Stark shift of 3,3,3-trichloropropene at 3 kV/cm

Treat 3,3,3-trichloropropene (SMILES C=CC(Cl)(Cl)Cl) as a rigid rotor with principal axes a, b and c, ignoring nuclear spin. Its calculated dipole (B3LYP/def2-SVPD) is 1.47 D along the a axis and 1.33 D along the c axis. With no angular momentum about the field, a state is a function of the field's direction n = (x, y, z) in the frame (a, b, c). In GHz, with its rounded rotational constants, a coupling of 0.5034 per D·kV/cm and L = −i n×∇ on the unit sphere,

H = 1.82 L_x² + 1.59 L_y² + 1.48 L_z² − 2.22x − 2.01z.

Bound its lowest eigenvalue E, and how well 3 kV/cm orients the dipole. All claims are about this model, not about experiment.

Bounds, including derived ones and any figure marked "at least", are rounded outwards (lower ones down, upper ones up), and the field term's minimum is rounded down. Gaps and percentages come from the printed bounds.

The field term alone gives E ≥ −2.99475. To use the kinetic energy, take Barta's bound E ≥ min Hψ/ψ with ψ = exp(k·n). The linear part of this local energy is (3.07k_x − 2.22)x + (3.41k_z − 2.01)z, when k_y = 0, and the rest is −1.82(n×k)_x² − 1.59(n×k)_y² − 1.48(n×k)_z². Cancelling the linear part, with k ≈ (0.723, 0, 0.589), proves E ≥ −1.407. The better choice k = (0.53, 0, 0.44) has

Hψ/ψ ≈ −0.5929x − 0.5096z − 0.3078x² + 0.7416xz − 0.7681y² − 0.4466z².

Add 0.769(x² + y² + z² − 1), which is zero, and complete the squares:

0.4612(x + 0.804z − 0.6428)² + 0.000916y² + 0.02425(z − 0.6784)² − 0.9707.

Done in exact fractions, this gives E ≥ −0.971.

From above, k = (0.61, 0, 0.5) has |⟨n⟩| = coth 2|k| − 1/(2|k|) = 0.455153, with |k| = 0.788733, and energy (0.455153/0.788733)(1.535·0.61² + 1.705·0.5² − 2.22·0.61 − 2.01·0.5). Hence E ≤ −0.7858.

For a convergent ladder, keep the spherical harmonics up to J, and within the rest replace the field term by its minimum, about −2.99475. That lowers H and leaves only shell J + 1 coupled; higher shells lie above 1.48(J + 2)(J + 3) − 2.99475. At J = 0 the coupled levels solve E = −2.22²/[3(0.075 − E)] − 2.01²/[3(0.415 − E)], the rest of shell 1 lies at 0.305, and the bound is the least of all these.

J | lower | Ritz (upper) | gap/|E| | time
0 | −1.7 | 0 | 215% | 6 ms
1 | −0.808 | −0.753 | 6.9% | 7 ms
2 | −0.79186 | −0.79133 | 0.067% | 7 ms
3 | −0.7917747 | −0.7917729 | 0.00023% | 10 ms
4 | −0.79177447 | −0.79177445 | 2.5×10⁻⁶% | 8 ms

So the exponentials miss E by 23% from below and 0.75% from above, and the ladder passes them at J = 1 and J = 2. Second-order perturbation theory, −(2.22²/3.07 + 2.01²/3.41)/3 = −0.930, is too low by at least 0.13. Harmonic libration about the field, with quanta 3.086 and 3.128, gives half their sum less 2.99475, or 0.1123, too high by at least 0.90. Taken alone, the dipole along a gives [−0.48113, −0.48112] and the dipole along c gives [−0.36653, −0.36652]; their sum is too low by at least 0.055.

E is concave in the field, and its slope against the relative field is −√(2.22² + 2.01²)⟨cos⟩, for the angle between dipole and field. At 2.97 and 3.03 kV/cm it is at least −0.77797 and −0.80566, against at most −0.791774 midway. So (−0.77797 + 0.791774)/0.01 ≤ √(2.22² + 2.01²)⟨cos⟩ ≤ (−0.791774 + 0.80566)/0.01, and for 3,3,3-trichloropropene ⟨cos⟩ lies in [0.4609, 0.4637]. The last Ritz state has ⟨n⟩ = (0.357, 0, 0.295), uncertified, for a dipole along (0.741, 0, 0.671). The next eigenvalue of this H, 3.07 above E without a field, lies in [2.946237, 2.946238] by the last row's matrices, which is 3.73801 to 3.73802 above it.

Gaps and ratios use the printed bounds unless stated. Intermediate decimals and uncertified values are each rounded from full precision, but the libration estimate uses the printed ones. The comparisons with E use the table's best bounds, which are tighter than the worked exponentials'.